Barta bounds for the odd (0,0) level of charges 2 and 1 in a plane at R = 4

An electron in ℝ² has H = −½Δ − 2/r_A − 1/r_B in atomic units, with A and B fixed 4 apart. With ξ = (r_A+r_B)/4 and η = (r_B−r_A)/4, the odd (0,0) state is y f(ξ)g(η), y being the coordinate across the axis, where f has no node and g has no node. We enclose its energy E without any integral.

Bounds are rounded outwards (lower ones down, upper ones up). Gaps come from the printed bounds.

The atomic ψ = y exp(−(4/3)r_A) has Hψ/ψ = −8/9 − 1/r_B, which has no floor. With both cusps, y exp(−(4/3)r_A − (2/3)r_B) has Hψ/ψ = −10/9 − (8/9)cos θ, where AB subtends θ at the electron, so −2 ≤ E ≤ −2/9.

For E = −(1/8)p², 2r_Ar_B(H−E) acts on fg as the sum of
X = −(ξ²−1)∂² − 3ξ∂ + p²(ξ²−1) − 12ξ and Y = −(1−η²)∂² + 3η∂ + p²(1−η²) − 4η.
X's lowest eigenvalue α and Y's lowest β grow with p and cancel at this level, so α + β ≥ 0 at some p proves E ≥ −(1/8)p². By Barta's inequality they lie within the ranges of Xf/f and Yg/g for positive trial functions.

From below, take p = 3.03, t = (ξ−1)/(ξ+1) in [0,1), and f = (ξ+1)^(0.481) e^(−3.03ξ)h(t). Then Xf/f has the term (6.06×1.981 − 12)ξ ≥ 0.00486, and the rest is −3.6364 − 0.4719t − [t(1−t)²h″ + (1.5 − 13.158t − 0.462t²)h′]/h. Put h = exp(∫v dt) with v = 0.036. That makes the rest
−3.6904 + 0.0005t + 0.0192t² − 0.0013t³,
which runs from −3.6904 at t = 0 to −3.6719 at 1. Adding the ξ term's 0.00486, α ≥ −3.686.
Put g = exp(∫v dη) with v = 1.883 + 1.236η − 0.55η². Then Yg/g = 9.1809 − 4η − 9.1809η² − (1−η²)(4.7817 + 3.5548η − 0.5436η² − 1.3596η³ + 0.3025η⁴) + 3η(1.883 + 1.236η − 0.55η²)
= 4.3992 − 1.9058η − 0.1476η² + 3.2644η³ − 0.8461η⁴ − 1.3596η⁵ + 0.3025η⁶,
whose turning and end values are 3.7090 at η = −1, 4.9249 at −0.42, 3.7063 at 0.61, 3.7480 at 0.88 and 3.7070 at 1. So β ≥ 3.706, α + β ≥ 0.02, and E ≥ −(1/8)(3.03)² ≥ −1.148. Here and below, coefficients are shown rounded, but each step and value uses the exact ones.

From above, take p = 3.013, and f = (ξ+1)^(0.491) e^(−3.013ξ)h(t). Then Xf/f has the term (6.026×1.991 − 12)ξ ≤ −0.002234, and the rest is −3.6953 − 0.4866t − [t(1−t)²h″ + (1.5 − 13.07t − 0.482t²)h′]/h. Put h = exp(∫v dt) with v = 0.036. That makes the rest
−3.7493 − 0.0174t + 0.0199t² − 0.0013t³,
whose turning and end values are −3.7493 at t = 0, −3.7532 at 0.46 and −3.7480 at 1. Adding the ξ term's −0.002234, α ≤ −3.750.
Put g = exp(∫v dη) with v = 2.2 + 0.557η − 0.181η². Then Yg/g = 9.0782 − 4η − 9.0782η² − (1−η²)(5.397 + 2.0888η − 0.4862η² − 0.2016η³ + 0.0328η⁴) + 3η(2.2 + 0.557η − 0.181η²)
= 3.6812 + 0.5112η − 1.5240η² + 1.7474η³ − 0.5189η⁴ − 0.2016η⁵ + 0.0328η⁶,
whose turning and end values are −0.3860 at η = −1, 3.7399 at 0.31, 3.7352 at 0.58, 3.7398 at 0.84 and 3.7280 at 1. So β ≤ 3.740, α + β ≤ −0.01, and E ≤ −(1/8)(3.013)² ≤ −1.1347.

At p = 3.03, α's floor −3.686 becomes −4.11 without the coefficient 0.036. At p = 3.03, β's floor 3.706 becomes −1.95 without the coefficient 1.883, −0.01 without the coefficient 1.236 and 2.05 without the coefficient −0.55. Without (ξ+1)^(0.481), Xf/f would fall like −2.91ξ and give no bound.

Tuning p and the polynomials in the two exponents, of the listed degrees in t and η, gives these bounds on E. It starts from a fit to the finite-difference results below. The slack is how far the floors lie under α and β at the true p.
degrees | lower | upper | gap/(−E) | slack under α, β | time
0, 0 | −3.34 | −0.70 | 232% | 0.4, 8 | 3 ms
0, 1 | −2.01 | −1.11 | 79% | 0.4, 4 | 30 ms
1, 2 | −1.187 | −1.133 | 4.7% | 0.0001, 0.4 | 50 ms
1, 3 | −1.1451 | −1.1361 | 0.79% | 0.0001, 0.07 | 70 ms
2, 4 | −1.1383 | −1.1370 | 0.11% | 4×10⁻⁶, 0.007 | 60 ms
3, 6 | −1.13757 | −1.13740 | 0.015% | <10⁻⁶, 0.0005 | 90 ms
4, 8 | −1.137513 | −1.137493 | 0.0018% | <10⁻⁶, 9×10⁻⁵ | 0.1 s

Finite differences, uncertified, give E ≈ −1.13750 and α = −β ≈ −3.739. At degree 3, the best Yg/g touches its floor at −1.00 (weight 0.02), 0.61 (weight 0.69) and 1.00 (weight 0.29), the weights being the Lagrange multipliers of the search for the highest floor. As a distribution these have ⟨η⟩ = 0.69 and ⟨η²⟩ = 0.57, against the true 0.71 and 0.56.